TM gap above band 1 of a hexagonal photonic crystal of round rods, with plane group p6mm

Light in the plane of an infinite crystal obeys −∇²E = (2πν)² εE, for the field perpendicular to the plane, where ν is 1 over the vacuum wavelength. The cell is spanned by two unit vectors 120° apart. With centres in fractional coordinates, ε = 12 in a disc of radius 0.23 centred at (0, 0); and ε = 2 elsewhere. Bound max ν₁(k) and min ν₂(k) over the Brillouin zone.

Bounds, including that on |k|, are rounded outwards (lower ones down, upper ones up). So are the percentages that bound gap/midgap, which come from the printed bounds on ν.

Wave vectors are listed in the reciprocal basis, so exp(2πi G·r) is periodic for integers G = (h, j), and |G|² = (4/3)[h² + hj + j²]. The discs fill f = π×0.23²/(√3/2) ≈ 0.1919 of the cell. So ε has mean 3.919 and Fourier coefficients 10 × f F S, where F = 2J₁(x)/x at x = 2π|G| × radius, and S is the mean of exp(−2πi G·r) over the centres. These are the first few, with each entry calculated from unrounded values:

G | G² | x | F | S | coefficient
(1, 0) | 4/3 | 1.67 | 0.690 | 1 | 1.324
(1, 1) | 4 | 2.89 | 0.262 | 1 | 0.503
(2, 0) | 16/3 | 3.34 | 0.123 | 1 | 0.236
(2, 1) | 28/3 | 4.41 | −0.094 | 1 | −0.180
(3, 0) | 12 | 5.01 | −0.131 | 1 | −0.252
(2, 2) | 16 | 5.78 | −0.109 | 1 | −0.208
(3, 1) | 52/3 | 6.02 | −0.091 | 1 | −0.174

Write [g] for a function's matrix in the kept plane waves. Ritz's method, with [ε], gives upper bounds. By Cauchy–Schwarz, multiplication by a positive g is at least the operator that is [1/g]⁻¹ on those waves and 0 on the rest. Apply that to g = c − ε, with a constant c > 12. The omitted waves then decouple and see ε = c. So replacing [ε] by c − [1/g]⁻¹ gives lower bounds, so long as each omitted wave has |k + G|² ≥ cν².

For example, at k = (1/2, 0) keep the two waves with |k + G|² = 1/3, the next having 1. The better standing wave puts 0.1919 + 0.1324 of its square in the discs, so ν₁² ≤ (1/3)/(0.3243×12 + 0.6757×2), or ν₁ ≤ 0.253. For ν = 0.217, c ≈ 21.24, and the replacement's larger eigenvalue is c − 1/(0.3243×0.10823 + 0.6757×0.051975) ≈ 6.999, at most |k|²/ν² ≈ 7.079. So ν₁ ≥ 0.217 there.

Symmetry and time reversal leave 1/12 of the zone, a triangle with corners Γ = (0, 0), M = (1/2, 0) and K = (1/3, 1/3). There |k| ≤ 0.667, so c = (least omitted |G| − 0.667)²/0.52², rounded down, serves up to ν = 0.52. Where a coarse search puts the edges:

waves | next G² | c | ν₁ at K | ν₂ at M | time
13 | 16/3 | 9.97 | ≤ 0.250, no lower bound | ≤ 0.349, no lower bound | 3 ms
43 | 52/3 | 45.2 | [0.2463, 0.2481] | [0.3410, 0.3439] | 7 ms
121 | 48 | 144 | [0.24771, 0.24800] | [0.34316, 0.34363] | 37 ms
349 | 388/3 | 423 | [0.247923, 0.247978] | [0.343491, 0.343580] | 0.3 s

With 349 waves, the symmetry points and corners have:

k | vacuum ν² | ν₁ | ν₂
Γ | 0, 4/3 (×6) | [0.000, 0.001] | [0.483, 0.484]
M | 1/3 (×2) | [0.233, 0.234] | [0.343, 0.344]
K | 4/9 (×3) | [0.247, 0.248] | [0.388, 0.389]

The quadratic form is convex in k. So on a triangle, the top Ritz value in the centre's lowest state is greatest at a corner, and bounds ν₁ from above. Five triangles give ν₁ ≤ 0.2685:

corners | its ν there
Γ, (1/4, 0), (1/6, 1/6) | 0.0164, 0.1432, 0.1651
(1/6, 1/6), (1/3, 1/12), (1/4, 1/4) | 0.1664, 0.2066, 0.2298
(1/4, 0), M, (1/6, 1/6) | 0.1466, 0.2652, 0.1644
(1/4, 1/4), (1/3, 1/12), K | 0.2270, 0.2151, 0.2685
(1/3, 1/12), M, K | 0.2206, 0.2391, 0.2645

For ν₂, take the lower-bound form, replace it by its tangent in k at the centre, and add a large penalty, of rank one, on its own lowest state there. The least eigenvalue is then at most ν₂², and concave in k, so it's least at a corner. Five triangles give ν₂ ≥ 0.3183:

corners | its ν there
Γ, (1/4, 0), (1/6, 1/6) | 0.4775, 0.4037, 0.3932
(1/6, 1/6), M, K | 0.3749, 0.3183, 0.3581
(1/4, 0), (1/3, 1/12), (1/6, 1/6) | 0.4044, 0.3635, 0.3973
(1/4, 0), (3/8, 0), (1/3, 1/12) | 0.4031, 0.3652, 0.3658
(3/8, 0), M, (1/3, 1/12) | 0.3644, 0.3297, 0.3653

Now bisect the worst cell repeatedly, each half keeping its parent's bound if that is better.

triangles | max ν₁ ≤ | min ν₂ ≥ | gap/midgap ≥ | time
1 + 1 | 0.3020 | 0.3011 | not proved | 0.1 s
5 + 5 | 0.2685 | 0.3183 | 16.9% | 0.6 s
20 + 20 | 0.2483 | 0.3433 | 32.1% | 2.4 s
80 + 80 | 0.2480 | 0.3434 | 32.2% | 10 s

So 0.2480 < ν < 0.3434 has no TM mode. Conversely ν₁ ≥ 0.247923 at K and ν₂ ≤ 0.343580 at M, which encloses both edges and limits the ratio to 32.4%. Before rounding, the cutoff's uncertainty in those two levels makes up nearly all of the enclosures' combined width. Those two Ritz states hold 89% and 43% of their electric energy where ε = 12.

TE modes fill this gap: band 1 runs from 0 at Γ to above 0.388 at K.

With 151 waves and other sizes:

radius | max ν₁ | min ν₂
0.2 | [0.264, 0.265] | [0.366, 0.367]
0.22 | [0.252, 0.254] | [0.351, 0.352]
0.24 | [0.242, 0.244] | [0.334, 0.336]
0.26 | [0.234, 0.235] | [0.318, 0.320]

Raising ε anywhere lowers every frequency, so 0.265 < ν < 0.318 stays free of TM modes even if each radius errs independently by up to 0.03.